A few dressed operators in place of all of T1 and T2: 8 electrons in 6 orbitals of tetrafluoroethylene with its C4–F6 bond stretched to 1.50 Å

Tetrafluoroethylene (C₂F₄, SMILES FC(F)=C(F)F, with its heavy atoms numbered from the left), with its C4–F6 bond stretched from 1.32 to 1.50 Å. It lies in the xy plane. Bond lengths in Å: C2–C4 1.33. We keep 8 electrons in 6 localized RHF/6-31G orbitals, and freeze the other 40. Filled in the mean field: 1 = σ(C4–F6), 2 = p(F6), 3 = pz(F6), 4 = πz(C2–C4). Empty: 5 = πz*(C2–C4), 6 = σ*(C4–F6).

H = Σ h_pq E_pq + ½ Σ (pq|rs)(E_pq E_rs − δ_qr E_ps), where E_pq = a_p†a_q + b_p†b_q, and a and b annihilate up and down electrons. Our bounds are for this finite model, defined by these rounded integrals, with h_pq = h_qp, (pq|rs) = (qp|rs) = (rs|pq) and all others zero. All energies are in millihartree.
h11 = −5188, h22 = −5009, h33 = −5017, h44 = −2772, h55 = −2415, h66 = −3894, h12 = 2, h16 = 767, h26 = −5, h34 = −87, h35 = −278, h45 = 409
(11|11) = 803, (11|22) = 696, (11|33) = 697, (11|44) = 350, (11|55) = 354, (11|66) = 680, (22|22) = 890, (22|33) = 805, (22|44) = 262, (22|55) = 268, (22|66) = 572, (33|33) = 896, (33|44) = 264, (33|55) = 272, (33|66) = 572, (44|44) = 492, (44|55) = 480, (44|66) = 397, (55|55) = 489, (55|66) = 400, (66|66) = 656
(12|12) = 51, (13|13) = 51, (14|14) = 11, (15|15) = 12, (16|16) = 198, (23|23) = 44, (25|25) = 1, (26|26) = 23, (34|34) = 3, (35|35) = 14, (36|36) = 23, (45|45) = 147, (46|46) = 18, (56|56) = 22
(11|12) = −2, (11|16) = −118, (11|34) = 14, (11|35) = 42, (11|45) = −97, (22|12) = −2, (22|16) = −212, (22|26) = 1, (22|34) = 4, (22|35) = 71, (22|45) = −55, (33|12) = −1, (33|16) = −214, (33|34) = 3, (33|35) = 83, (33|45) = −56, (44|12) = 5, (44|16) = 79, (44|26) = 2, (44|34) = −2, (44|35) = −22, (44|45) = −4, (55|12) = 3, (55|16) = 76, (55|26) = 1, (55|34) = −3, (55|35) = −22, (55|45) = 7, (66|12) = −3, (66|16) = −21, (66|34) = 12, (66|35) = 24, (66|45) = −116
(12|26) = −28, (12|34) = −1, (12|45) = 5, (13|14) = 8, (13|15) = −3, (13|36) = −28, (13|46) = 8, (13|56) = −13, (14|15) = −10, (14|36) = 1, (14|46) = 13, (14|56) = −14, (15|36) = −5, (15|46) = −13, (15|56) = 15, (16|26) = −1, (16|34) = 6, (16|35) = −39, (16|45) = −36, (23|25) = 6, (26|45) = 2, (34|45) = −16, (35|45) = −8, (36|46) = 2, (36|56) = 1, (46|56) = −19

Can we bound the energy E of the lowest singlet to within 0.1 with a few well-chosen sums of cubic operators? The variational 2-RDM (two-electron reduced density matrix) lower bound, or bootstrap, is a semidefinite program. Its unknowns are the one- and two-body moments (expectation values), and it minimizes ⟨H⟩ under conditions that the true state meets. The moments that it finds, the minimizer, need not be those of any state. They can be taken real, and averaged over spin rotations and the changes of orbitals' signs that leave H unchanged. We start with the sum rules ⟨N⟩ = 8, ⟨E_pq N⟩ = 8⟨E_pq⟩ and ⟨S²⟩ = 0, and with ⟨O†O⟩ ≥ 0 for every O that removes two electrons (the P condition), adds two (Q) or moves one (G). The three-index conditions T1 and T2 are large, so we impose them only on a few chosen operators, such as eigenvectors of their matrices at the current minimizer. Each can give a separate inequality, or a row of a small matrix, which covers their combinations too. At each step we try further conditions, shortlist them by their results, and from that list keep the cheapest that meets the target, or else the cheapest that gains at least two thirds as much as the best.

For orbital 1, say, α1 = a1†a1, β1 = b1†b1, α1′ = 1 − α1, n1 = E11, m1 = 2 − n1, S1 is its spin, and z1 and d1 project on zero and double occupation. A configuration lists the number of electrons in each orbital. The upper bound comes from a trial state, here the lowest singlet eigenvector, at −20971.639. Its main configurations, with their weights rounded down, are 222200 94.8%, 222020 3.3%, 022202 1.1%, 121211 0.18%, 122111 0.16%, 221120 0.10%. Numbers are computed in floating point unless they are called proved. Proved bounds are rounded outwards. Unproved energies and gains can be off by 1 in their last digit, as we round them so that they add up. Working uses the printed numbers, an expectation value given without working uses the unrounded moments, and a 0 may be a small number rounded.

Step 1. P, Q and G give −20973.366, which leaves a gap of 1.727. We show a few of the moments, rounded, in units of 10⁻⁴. We mostly pick ones that differ a lot from the trial state's, or that a test below depends on.
moment | meaning | trial state | minimizer
m1m4 | holes in σ(C4–F6) times holes in πz(C2–C4) | 36 | 101
m1n5 | holes in σ(C4–F6) times electrons in πz*(C2–C4) | 57 | 107
m4n6 | holes in πz(C2–C4) times electrons in σ*(C4–F6) | 41 | 126
n5n6 | electrons in πz*(C2–C4) times electrons in σ*(C4–F6) | 57 | 142
E61² | a pair from σ(C4–F6) to σ*(C4–F6) | −2191 | −2247
E41E65 | electrons from σ(C4–F6) to πz(C2–C4) and from πz*(C2–C4) to σ*(C4–F6) | 215 | 321
E51E64 | electrons from σ(C4–F6) to πz*(C2–C4) and from πz(C2–C4) to σ*(C4–F6) | 245 | 547
Against the trial state, the minimizer changes the terms of H that move no electrons by +1.93. Among the others, it saves most on moving a pair from σ(C4–F6) to σ*(C4–F6) (−1.12), then two electrons from σ(C4–F6) and πz(C2–C4) to πz*(C2–C4) and σ*(C4–F6) (−1.10), then a pair from πz(C2–C4) to πz*(C2–C4) (−0.63).
With K = n5 + n6 electrons excited, ⟨K(K − 1)⟩/⟨K⟩ would be 1 for double excitations alone. It is 1.04 in the trial state and 1.21 in the minimizer, whose excitations come in larger bunches.

Erdahl's T1 condition is ⟨O†O + OO†⟩ ≥ 0 for any sum O of products of three annihilators. The three-body terms cancel. T2 is like T1, but for products of a creator followed by two annihilators.
We count one eigenvector for each spin multiplet, and mark the quartets with a star. T1's lowest eigenvalues are −31, −24, −24, −22, −12, −11, −6.7, −6.1, −4.7, −2.1. T2's lowest eigenvalues are −48, −47, −43, −42, −36, −33, −31, −30*, −27, −25*. The lowest eigenvector of T2 begins 0.41 a5†a6b5 + 0.33 b6†b5b4 − 0.26 a4†b4a1 − 0.25 a1†b5a4 + 0.23 a4†b5a1 + 0.23 a6†a5b4. These terms carry 51% of its weight, and on their own give ⟨O†O + OO†⟩ = 22, so the small terms are what makes it negative.

To find the numbered tests, we scan thousands of simple three-index inequalities at the minimizer, and pick a few that it breaks, favouring short ones with a large estimated gain.

(1) This tests the amplitude for moving two electrons from σ(C4–F6) and πz*(C2–C4) to πz(C2–C4) and σ*(C4–F6) with the T2 operators u = b1†a1a6, v = b1†a4a5 and w = b4†a1a5, writing (u,v) for ⟨u†v + vu†⟩.
(u,u) = ⟨α1β1′α6 + α1′β1α6′⟩ = ⟨½ m1 − z1 + ⅔ S1·S6⟩ = ½(298) − 130 + ⅔(−17) ≈ 7.7
(v,v) = ⟨β1′α4α5 + β1α4′α5′⟩ = ⟨½ m4 − ¼ m1m4 + ¼ m1n5 − ¼ m4n5 + ⅓ S1·S4 + ⅓ S1·S5 + ⅓ S4·S5⟩ = ½(725) − ¼(101) + ¼(107) − ¼(1443) + ⅓(−11) + ⅓(1) + ⅓(−3) ≈ −1.1, which is already impossible
(w,w) = ⟨α1β4′α5 + α1′β4α5′⟩ = ⟨½ m1 − ¼ m1m4 − ¼ m1n5 + ¼ m4n5 + ⅓ S1·S4 + ⅓ S1·S5 + ⅓ S4·S5⟩ = ½(298) − ¼(101) − ¼(107) + ¼(1443) + ⅓(−11) + ⅓(1) + ⅓(−3) ≈ 453
(u,v) = ⟨a1†a6†a5a4⟩ = ⟨⅙ E14E65 − ⅙ E64E15⟩ = ⅙(7) − ⅙(7) = 0
(u,w) = ⟨−a6†b4†b1a5⟩ = ⟨−⅓ E41E65 − ⅙ E61E45⟩ = −⅓(321) − ⅙(−150) = −82
(v,w) = ⟨−a4†b4†b1a1⟩ = ⟨−½ E41²⟩ = −½(77) = −38.5
For O = 6u + 4v + w, (O,O) = 36(7.7) + 16(−1.1) + 453 + 48(0) + 12(−82) + 8(−38.5) ≈ −579, which is impossible. The trial state gives 177. Mixing in 579/756 ≈ 77% of the trial state would repair it, so alone it can close at most that much of the gap.

T2′ extends T2 by letting each of its two squares add its own single annihilators, on any of the same orbitals, to O. Three sets in braces give the orbitals for each of O's three factors. Eigenvectors halfway to the trial state are taken at the mean of its moments and the minimizer's. Hastings's perturbative operators are [T, a_p] for empty p and [T†, a_p] for filled p, where T = ½ Σ (pi|qj) E_pi E_qj/(ε_i + ε_j − ε_p − ε_q), over filled i, j and empty p, q, has the double excitations of first-order perturbation theory, and ε is the diagonal of the Fock matrix.
A condition's cost is its number of Lagrange multipliers: one for an equation or inequality, and r(r + 1)/2 for each spin block with r rows, which makes 2034 for P, Q and G. Its gain is the rise in the bound when we add it and solve again.
condition | cost | gain
lowest T1 eigenvector | 1 | 0.633
lowest T2 eigenvector | 1 | 0.660
(1) alone | 1 | 0.422
8 lowest T1 eigenvectors as separate inequalities | 8 | 0.696
8 lowest T2 eigenvectors as separate inequalities | 8 | 0.773
8 lowest T2 eigenvectors as one matrix | 29 | 0.813
8 lowest T2 eigenvectors halfway to the trial state as one matrix | 29 | 1.020
8 lowest T1 eigenvectors as one matrix | 36 | 0.760
10 lowest T1 eigenvectors as one matrix | 55 | 0.847
T2′ on the commutators [H, a_p] | 171 | 0.000
T2′ on the perturbative operators | 171 | 0.063
T1 on {5,6}{1,4,5}{1,4,6} | 181 | 0.718
We keep the 8 lowest T2 eigenvectors as separate inequalities, and the gap falls to 0.954.

Step 2.
moment | meaning | trial state | minimizer
z1 | σ(C4–F6) empty | 123 | 127
n5n6 | electrons in πz*(C2–C4) times electrons in σ*(C4–F6) | 57 | 95
S5·S6 | spin correlation of πz*(C2–C4) and σ*(C4–F6) | −13 | −22
E54² | a pair from πz(C2–C4) to πz*(C2–C4) | −3610 | −3666
E41E65 | electrons from σ(C4–F6) to πz(C2–C4) and from πz*(C2–C4) to σ*(C4–F6) | 215 | 249

T1's lowest eigenvalues are −10, −8.3, −7.8, −4.8, −4.7, −2.7, −2.1, −0.4, −0.3, −0.2. T2's lowest eigenvalues are −17, −15, −15, −13, −13, −11*, −10, −10, −9.7, −9.2. The lowest eigenvector of T2 begins 0.62 a5†b5a1 − 0.34 a5†a5b1 − 0.30 a6†b5a4 + 0.28 b5†b5b1 − 0.24 a1†b1a1. These terms carry 73% of its weight, and on their own give ⟨O†O + OO†⟩ = 558.

(2) This tests the amplitude for moving two electrons from σ(C4–F6) and πz*(C2–C4) to πz(C2–C4) and σ*(C4–F6) with the T2 operators u = b1†a1a6, v = b3†a3a6 and w = b4†a1a5.
(u,u) = ⟨α1β1′α6 + α1′β1α6′⟩ = ⟨½ m1 − z1 + ⅔ S1·S6⟩ = ½(290) − 127 + ⅔(−20) ≈ 4.7
(v,v) = ⟨α3β3′α6 + α3′β3α6′⟩ = ⟨½ m3 − z3 + ⅔ S3·S6⟩ = ½(46) − 4 + ⅔(3) = 21
(w,w) = ⟨α1β4′α5 + α1′β4α5′⟩ = ⟨½ m1 − ¼ m1m4 − ¼ m1n5 + ¼ m4n5 + ⅓ S1·S4 + ⅓ S1·S5 + ⅓ S4·S5⟩ = ½(290) − ¼(61) − ¼(76) + ¼(1445) + ⅓(−15) + ⅓(12) + ⅓(−3) = 470
(u,v) = ⟨−a1†b3†b1a3⟩ = ⟨⅔ S1·S3⟩ = ⅔(−4) ≈ −2.7
(u,w) = ⟨−a6†b4†b1a5⟩ = ⟨−⅓ E41E65 − ⅙ E61E45⟩ = −⅓(249) − ⅙(−143) ≈ −59
(v,w) = 0
For O = 9u + v + w, (O,O) = 81(4.7) + 21 + 470 + 18(−2.7) + 18(−59) + 2(0) ≈ −239, which is impossible. The trial state gives 61.

To search for good orbitals for a type of condition, we estimate the gains of many choices, solve with up to three of the most promising, and list the best. Other candidates may just take the orbitals of a numbered test. In all we solve with 11 conditions, and list 10.
condition | cost | gain
lowest T1 eigenvector | 1 | 0.099
(2) with any coefficients | 6 | 0.072
8 lowest T1 eigenvectors as separate inequalities | 8 | 0.168
8 lowest T2 eigenvectors as separate inequalities | 8 | 0.170
10 lowest T1 eigenvectors as separate inequalities | 10 | 0.168
16 lowest T2 eigenvectors as separate inequalities | 16 | 0.245
8 lowest T2 eigenvectors as one matrix | 29 | 0.269
8 lowest T1 eigenvectors as one matrix | 36 | 0.351
8 lowest T2 eigenvectors in one matrix with those kept | 108 | 0.336
T2 on {1,6}†{4,5}{3,4,5} | 157 | 0.248
We keep the 16 lowest T2 eigenvectors as separate inequalities, and the gap falls to 0.709.

Step 3.
moment | meaning | trial state | minimizer
m4 | holes in πz(C2–C4) | 708 | 723
m1n6 | holes in σ(C4–F6) times electrons in σ*(C4–F6) | 532 | 547
S4·S6 | spin correlation of πz(C2–C4) and σ*(C4–F6) | 2 | −1
E54² | a pair from πz(C2–C4) to πz*(C2–C4) | −3610 | −3646
E61² | a pair from σ(C4–F6) to σ*(C4–F6) | −2191 | −2212

T1's lowest eigenvalues are −6.1, −5.3, −5.0, −4.1, −3.6, −1.8, −0.3, −0.2, −0.1. T2's lowest eigenvalues are −10, −10, −8.9, −8.1, −7.3, −7.2, −6.4*, −6.0, −5.8*, −5.6*. The lowest eigenvector of T2 begins 0.57 a6†a5b4 + 0.36 b6†b5b4 − 0.32 a4†b4a1 − 0.21 a6†b5a4 + 0.20 a5†a6b5. These terms carry 64% of its weight, and on their own give ⟨O†O + OO†⟩ = 17.

(3) This tests the amplitude for moving a pair from σ(C4–F6) to πz(C2–C4) with the T2 operators u = b4†a1a6 and v = b1†a4a6.
(u,u) = ⟨α1β4′α6 + α1′β4α6′⟩ = ⟨½ m1 − ¼ m1m4 − ¼ m1n6 + ¼ m4n6 + ⅓ S1·S4 + ⅓ S1·S6 + ⅓ S4·S6⟩ = ½(288) − ¼(40) − ¼(547) + ¼(43) + ⅓(−8) + ⅓(−21) + ⅓(−1) = −2, which is already impossible
(v,v) = ⟨β1′α4α6 + β1α4′α6′⟩ = ⟨½ m4 − ¼ m1m4 + ¼ m1n6 − ¼ m4n6 + ⅓ S1·S4 + ⅓ S1·S6 + ⅓ S4·S6⟩ = ½(723) − ¼(40) + ¼(547) − ¼(43) + ⅓(−8) + ⅓(−21) + ⅓(−1) = 467.5
(u,v) = ⟨−a4†b4†b1a1⟩ = ⟨−½ E41²⟩ = −½(41) = −20.5
For O = 20u + v, (O,O) = 400(−2) + 467.5 + 40(−20.5) = −1152.5, which is impossible. The trial state gives 354. So alone it can close at most 1152.5/1506.5 ≈ 77% of the gap.

We solve with 13 conditions, and list 11.
condition | cost | gain
(3) alone | 1 | 0.025
8 lowest T1 eigenvectors as separate inequalities | 8 | 0.234
8 lowest T2 eigenvectors as separate inequalities | 8 | 0.230
9 lowest T1 eigenvectors as separate inequalities | 9 | 0.236
6 lowest T1 eigenvectors halfway to the trial state as one matrix | 21 | 0.293
8 lowest T2 eigenvectors as one matrix | 29 | 0.280
8 lowest T1 eigenvectors as one matrix | 36 | 0.275
16 lowest T2 eigenvectors as one matrix | 88 | 0.315
T2 on {4,5,6}†{1}{4,6} | 99 | 0.032
T2′ on the commutators [H, a_p] | 171 | 0.000
8 lowest T2 eigenvectors in one matrix with those kept | 372 | 0.395
We keep the 6 lowest T1 eigenvectors halfway to the trial state as one matrix, and the gap falls to 0.416.

Step 4. The unit is now 10⁻⁵.
moment | meaning | trial state | minimizer
z2 | p(F6) empty | 19 | 24
m2m4 | holes in p(F6) times holes in πz(C2–C4) | 4 | 68
S2·S4 | spin correlation of p(F6) and πz(C2–C4) | 0 | −5
S4·S5 | spin correlation of πz(C2–C4) and πz*(C2–C4) | −42 | −74
E51E64 | electrons from σ(C4–F6) to πz*(C2–C4) and from πz(C2–C4) to σ*(C4–F6) | 2454 | 3087
Against the trial state, the minimizer changes the terms of H that move no electrons by +0.82. Among the others, it saves most on moving two electrons from σ(C4–F6) and πz(C2–C4) to πz*(C2–C4) and σ*(C4–F6) (−0.60), then two electrons from σ(C4–F6) and pz(F6) to πz*(C2–C4) and σ*(C4–F6) (−0.35), then an electron from σ(C4–F6) to σ*(C4–F6) (−0.23).

T1's lowest eigenvalues are −31, −27, −16, −14, −14, −8.2, −6.7. T2's lowest eigenvalues are −67, −50, −42, −42, −40, −39, −38, −38*, −33, −33. The lowest eigenvector of T2 begins 0.51 a1†a5b1 − 0.42 a1†a4b1 − 0.30 a1†b5a1 + 0.24 a5†b5a5 − 0.21 b1†b4b1. These terms carry 63% of its weight, and on their own give ⟨O†O + OO†⟩ = 13015.

(4) This tests a diagonal element of T2 on p(F6) and πz(C2–C4), with u = b2†a2a4.
(u,u) = ⟨α2β2′α4 + α2′β2α4′⟩ = ⟨½ m2 − z2 + ⅔ S2·S4⟩ = ½(52) − 24.2 + ⅔(−5.4) = −1.8, which is impossible. The trial state gives 0.44. So alone it can close at most 1.8/2.24 ≈ 80% of the gap.

condition | cost | gain
(4) alone | 1 | 0.001
7 lowest T1 eigenvectors as separate inequalities | 7 | 0.037
8 lowest T2 eigenvectors as separate inequalities | 8 | 0.059
6 lowest T1 eigenvectors halfway to the trial state as one matrix | 21 | 0.051
7 lowest T1 eigenvectors as one matrix | 28 | 0.039
8 lowest T2 eigenvectors as one matrix | 29 | 0.071
T1 on {1,6}{1,6}{4,5} | 39 | 0.010
7 lowest T1 eigenvectors in one matrix with those kept | 91 | 0.066
16 lowest T2 eigenvectors as one matrix | 97 | 0.084
8 lowest T2 eigenvectors in one matrix with those kept | 372 | 0.172
We keep the 8 lowest T2 eigenvectors in one matrix with those kept, and the gap falls to 0.244.

Step 5.
moment | meaning | trial state | minimizer
m1 | holes in σ(C4–F6) | 2853 | 2830
m1m4 | holes in σ(C4–F6) times holes in πz(C2–C4) | 362 | 229
S1·S4 | spin correlation of σ(C4–F6) and πz(C2–C4) | −113 | −84
S1·S6 | spin correlation of σ(C4–F6) and σ*(C4–F6) | −196 | −205
E54² | a pair from πz(C2–C4) to πz*(C2–C4) | −36099 | −36223

T1's lowest eigenvalues are −13, −9.2, −5.9, −3.3, −1.7, −1.5. T2's lowest eigenvalues are −23, −22, −21, −20, −16, −14, −14*, −13, −11*, −11. The lowest eigenvector of T2 begins 0.45 b6†b6b1 + 0.30 a1†b1a1 + 0.26 a3†a4b1 + 0.26 a6†a6b1 + 0.24 b3†b4b1. These terms carry 49% of its weight, and on their own give ⟨O†O + OO†⟩ = 9387.

(5) This tests the amplitude for moving two electrons from σ(C4–F6) and πz*(C2–C4) to πz(C2–C4) and σ*(C4–F6) with the T2 operators u = b1†a1a6, v = b5†a5a6 and w = b4†a1a5.
(u,u) = ⟨α1β1′α6 + α1′β1α6′⟩ = ⟨½ m1 − z1 + ⅔ S1·S6⟩ = 38
(v,v) = ⟨α5β5′α6 + α5′β5α6′⟩ = ⟨½ n5 − d5 + ⅔ S5·S6⟩ = 113
(w,w) = ⟨α1β4′α5 + α1′β4α5′⟩ = ⟨½ m1 − ¼ m1m4 − ¼ m1n5 + ¼ m4n5 + ⅓ S1·S4 + ⅓ S1·S5 + ⅓ S4·S5⟩ = 4716
(u,v) = ⟨−a1†b5†b1a5⟩ = ⟨⅔ S1·S5⟩ = 34
(u,w) = ⟨−a6†b4†b1a5⟩ = ⟨−⅓ E41E65 − ⅙ E61E45⟩ = −417
(v,w) = ⟨a6†b4†b5a1⟩ = ⟨⅙ E41E65 + ⅓ E61E45⟩ = −130
For O = 12u − 2v + w, (O,O) = 144(38) + 4(113) + 4716 − 48(34) + 24(−417) − 4(−130) = −480, which is impossible. The trial state gives 992.

We solve with 10 conditions, and list 9.
condition | cost | gain
lowest T2 eigenvector | 1 | 0.025
6 lowest T1 eigenvectors as separate inequalities | 6 | 0.026
(5) with any coefficients | 6 | 0.002
8 lowest T2 eigenvectors as separate inequalities | 8 | 0.046
6 lowest T1 eigenvectors as one matrix | 21 | 0.028
8 lowest T2 eigenvectors as one matrix | 29 | 0.049
6 lowest T1 eigenvectors in one matrix with those kept | 78 | 0.037
T1 on {1,6}{3,4,5}{3,4,5} | 192 | 0.013
8 lowest T2 eigenvectors in one matrix with those kept | 589 | 0.078
We keep the 8 lowest T2 eigenvectors in one matrix with those kept, and the gap falls to 0.166.

Step 6. The unit is now 10⁻⁶.
moment | meaning | trial state | minimizer
z2 | p(F6) empty | 191 | 213
n5n6 | electrons in πz*(C2–C4) times electrons in σ*(C4–F6) | 5733 | 5995
S1·S4 | spin correlation of σ(C4–F6) and πz(C2–C4) | −1127 | −1048
E61² | a pair from σ(C4–F6) to σ*(C4–F6) | −219097 | −219781
E52E24 | electrons from p(F6) to πz*(C2–C4) and from πz(C2–C4) to p(F6) | 24 | 120

T1's lowest eigenvalues are −106, −42, −35, −21, −19, −6.4. T2's lowest eigenvalues are −142, −123, −114, −108, −98, −92, −85*, −79, −76*, −74. The lowest eigenvector of T2 begins 0.52 a4†a5b4 + 0.35 b4†b5b4 + 0.31 b5†b5b4 − 0.26 b4†b5b3 + 0.23 a4†b4a4. These terms carry 61% of its weight, and on their own give ⟨O†O + OO†⟩ = 172418.

(6) This tests the amplitude for moving an electron from πz(C2–C4) to πz*(C2–C4) with the T2 operators u = b2†a2a5 and v = b2†a2a4.
(u,u) = ⟨α2β2′α5 + α2′β2α5′⟩ = ⟨½ m2 − z2 + ⅔ S2·S5⟩ = ½(446) − 213 + ⅔(−16) ≈ −0.7, which is already impossible
(v,v) = ⟨α2β2′α4 + α2′β2α4′⟩ = ⟨½ m2 − z2 + ⅔ S2·S4⟩ = ½(446) − 213 + ⅔(10) ≈ 16.7
(u,v) = ⟨−a5†a4α2′ + a5†a4β2′⟩ = ⟨⅙ E54m2 − ⅓ E52E24⟩ = ⅙(140) − ⅓(120) ≈ −16.7
For O = 2u + v, (O,O) = 4(−0.7) + 16.7 + 4(−16.7) ≈ −53, which is impossible. The trial state gives 21.4.

condition | cost | gain
(6) with any coefficients | 3 | 0.000
6 lowest T1 eigenvectors as separate inequalities | 6 | 0.011
8 lowest T2 eigenvectors as separate inequalities | 8 | 0.028
16 lowest T2 eigenvectors as separate inequalities | 16 | 0.030
6 lowest T1 eigenvectors as one matrix | 21 | 0.016
8 lowest T2 eigenvectors as one matrix | 29 | 0.033
6 lowest T1 eigenvectors in one matrix with those kept | 78 | 0.020
8 lowest T2 eigenvectors in one matrix with those kept | 856 | 0.054
We keep the 8 lowest T2 eigenvectors in one matrix with those kept, and the gap falls to 0.112.

We stop here, at our limit of six steps.

These six additions cost 1862, and fall short of the target. Leaving out each addition in turn would lose 0.000, 0.000, 0.008, 0.000, 0.000 and 0.054. For comparison, P, Q and G would leave 0.343 with all of T1 at a cost of 2695, or 0.011 with all of T2′ at a cost of 30201.

For the conditions that we kept, the Lagrange multipliers write H as a constant plus terms with nonnegative expectation values (a sum-of-squares certificate, too long to print). Rounding them and the trial state, checking in exact arithmetic and rounding the result outwards proves −20971.752 ≤ E ≤ −20971.639.
Evaluating the certificate in the trial state shows where the remaining gap is, rounded so as to add up: 0.015 in Q, 0.039 in G, 0.009 in step 3's addition and 0.049 in step 6's addition. The other conditions have under 0.001 each.